Lower bounds from smaller clusters, for an exciton on a neutral double donor with hole mass 1.5 and electron mass 1

Five point charges move in continuous three-dimensional space, with H = Σ pᵢ²/2mᵢ + Σᵢ<ⱼ qᵢqⱼ/rᵢⱼ and ħ = 1. Particles 1 to 5 have charges +2, +1, −1, −1, −1 and masses ∞, 1.5, 1, 1, 1. E is the bottom of the spectrum. No exclusion principle is imposed, as if identical particles were bosons or all had different internal states. Labels such as 13 name groups of particles. Bound E by splitting H.

Bounds are rounded outwards (lower ones down, upper ones up). Gaps, and percentages of them, come from the printed numbers.

If H is split into pieces, E is at least the sum of their ground energies. An attraction −g/r with kinetic energy νk²/2, where the momentum k is conjugate to the separation, has the ground energy −g²/(2ν). An isolated pair has ν = 1/mᵢ + 1/mⱼ:
attracting pairs | g | ν | energy alone
13, 14, 15 | 2 | 1 | −2
23, 24, 25 | 1 | 5/3 | −0.3

Drop the repulsions (12, 34, 35, 45) and divide each particle's kinetic energy equally among its attractions. Rounded down, the pairs get ν₁₃ = ν₁₄ = ν₁₅ = 0.5; ν₂₃ = ν₂₄ = ν₂₅ = 13/18, so E ≥ −½[3 × 4/0.5 + 3 × 1/(13/18)] ≥ −14.077. Better, particle 2 gives 1/3 to 23, 1/3 to 24 and 1/3 to 25; 3 gives 0.81 to 13 and 0.19 to 23; 4 gives 0.81 to 14 and 0.19 to 24; 5 gives 0.81 to 15 and 0.19 to 25. Then ν₁₃ = ν₁₄ = ν₁₅ = 0.81; ν₂₃ = ν₂₄ = ν₂₅ = 0.4122, and E ≥ −½[3 × 4/0.81 + 3 × 1/0.4122] ≥ −11.047.

Any combination Σcₙpₙ with cⱼ − cᵢ = 1 (and c₁ = 0) is conjugate to the separation of i and j. A semidefinite program picks
k₁₃ = 0.127p₂ + p₃ + 0.015p₄ + 0.015p₅, ν₁₃ = 0.88
k₁₄ = 0.127p₂ + 0.015p₃ + p₄ + 0.015p₅, ν₁₄ = 0.88
k₁₅ = 0.127p₂ + 0.015p₃ + 0.015p₄ + p₅, ν₁₅ = 0.88
k₂₃ = −0.574p₂ + 0.426p₃ − 0.054p₄ − 0.054p₅, ν₂₃ = 0.63
k₂₄ = −0.574p₂ − 0.054p₃ + 0.426p₄ − 0.054p₅, ν₂₄ = 0.63
k₂₅ = −0.574p₂ − 0.054p₃ − 0.054p₄ + 0.426p₅, ν₂₅ = 0.63
To three decimals, Σνk² is 0.665p₂² + 0.998p₃² + 0.998p₄² + 0.998p₅² − 0.001p₃·p₄ − 0.001p₃·p₅ − 0.001p₄·p₅, and twice the kinetic energy is 0.667p₂² + p₃² + p₄² + p₅². Unrounded, the latter minus the former is positive semidefinite. So E ≥ −½[3 × 4/0.88 + 3 × 1/0.63] ≥ −9.200.

A triple can also keep part of a repulsion. Each takes a positive part of the kinetic form, which fixes its three ν (rounded here, with their shares of the isolated values; the rest of each is spent in triples that lack that pair). Its energy is at least inf (hφ)/φ for its Hamiltonian h and any φ > 0 (Barta). Here log φ is a polynomial of 255 terms in compactified distances, and Bernstein expansions verify the infimum. With optimized shares:
134 (and likewise 135, 145): potential −0.77/r₁₃ − 0.77/r₁₄ + 0.84/r₃₄, with ν₁₃ = 0.3526 (35%), ν₁₄ = 0.3526 (35%), ν₃₄ = 0.6493 (32%). Its pair 13 alone would have −0.8408, and the triple is above −0.8499.
234 (and likewise 235, 245): potential −0.135/r₂₃ − 0.135/r₂₄ + 0.16/r₃₄, with ν₂₃ = 0.1433 (8.6%), ν₂₄ = 0.1433 (8.6%), ν₃₄ = 0.0010 (0.050%). Its pair 23 alone would have −0.0636, and the triple is above −0.0653.
123 (and likewise 124, 125): potential −0.46/r₁₃ − 0.73/r₂₃ + (2/3)/r₁₂, with ν₁₃ = 0.2881 (29%), ν₂₃ = 0.6450 (39%), ν₁₂ = 0.0851 (13%). Its pair 23 alone would have −0.4131, and the triple is above −0.4203.
So E ≥ −3 × 0.8499 − 3 × 0.0653 − 3 × 0.4203 ≥ −4.007.

From above, 300 correlated Gaussians give E ≤ −3.399, in ball arithmetic. Relative to that energy:
pieces | E ≥ | gap | seconds
pairs, equal shares | −14.077 | 314% | –
pairs, tuned shares | −11.047 | 225% | –
pairs, mixed momenta | −9.200 | 171% | 0.02
triples | −4.007 | 18% | 65
Thus −4.007 ≤ E ≤ −3.399, from the row for triples. Triples close 90% of the gap that pairs leave.

The rest is uncertified. The triples' own trial energies add up to −3.957, so up to about 8.2% of their gap comes from bounding them, and the rest from the splitting. With the repulsions dropped, the best triples would give about −8.90. In the Gaussian state the repulsion is 1.03 (12) and 2.25 (34, 35, 45), or 57% of the pairs' gap of 5.801. Each triple's mean in that state exceeds its bound. The last column is the loss, relative to |E|, of the best splitting without that triple and its copies.
triple | mean | excess, over all copies | loss without it
134 (×3) | −0.7823 | 0.2028 | 66%
234 (×3) | 0.0074 | 0.2181 | 6.6%
123 (×3) | −0.3581 | 0.1866 | 49%

The relaxations' optimal ⟨1/r⟩, beside the Gaussian state's:
pairs | coupling | pairs' optimum | triples' optimum | Gaussians
12 | +2 | dropped | 0.43 | 0.515
13, 14, 15 | −2 | 2.27 | 1.3 | 1.41
23, 24, 25 | −1 | 1.59 | 0.71 | 0.545
34, 35, 45 | +1 | dropped | 0.37 | 0.750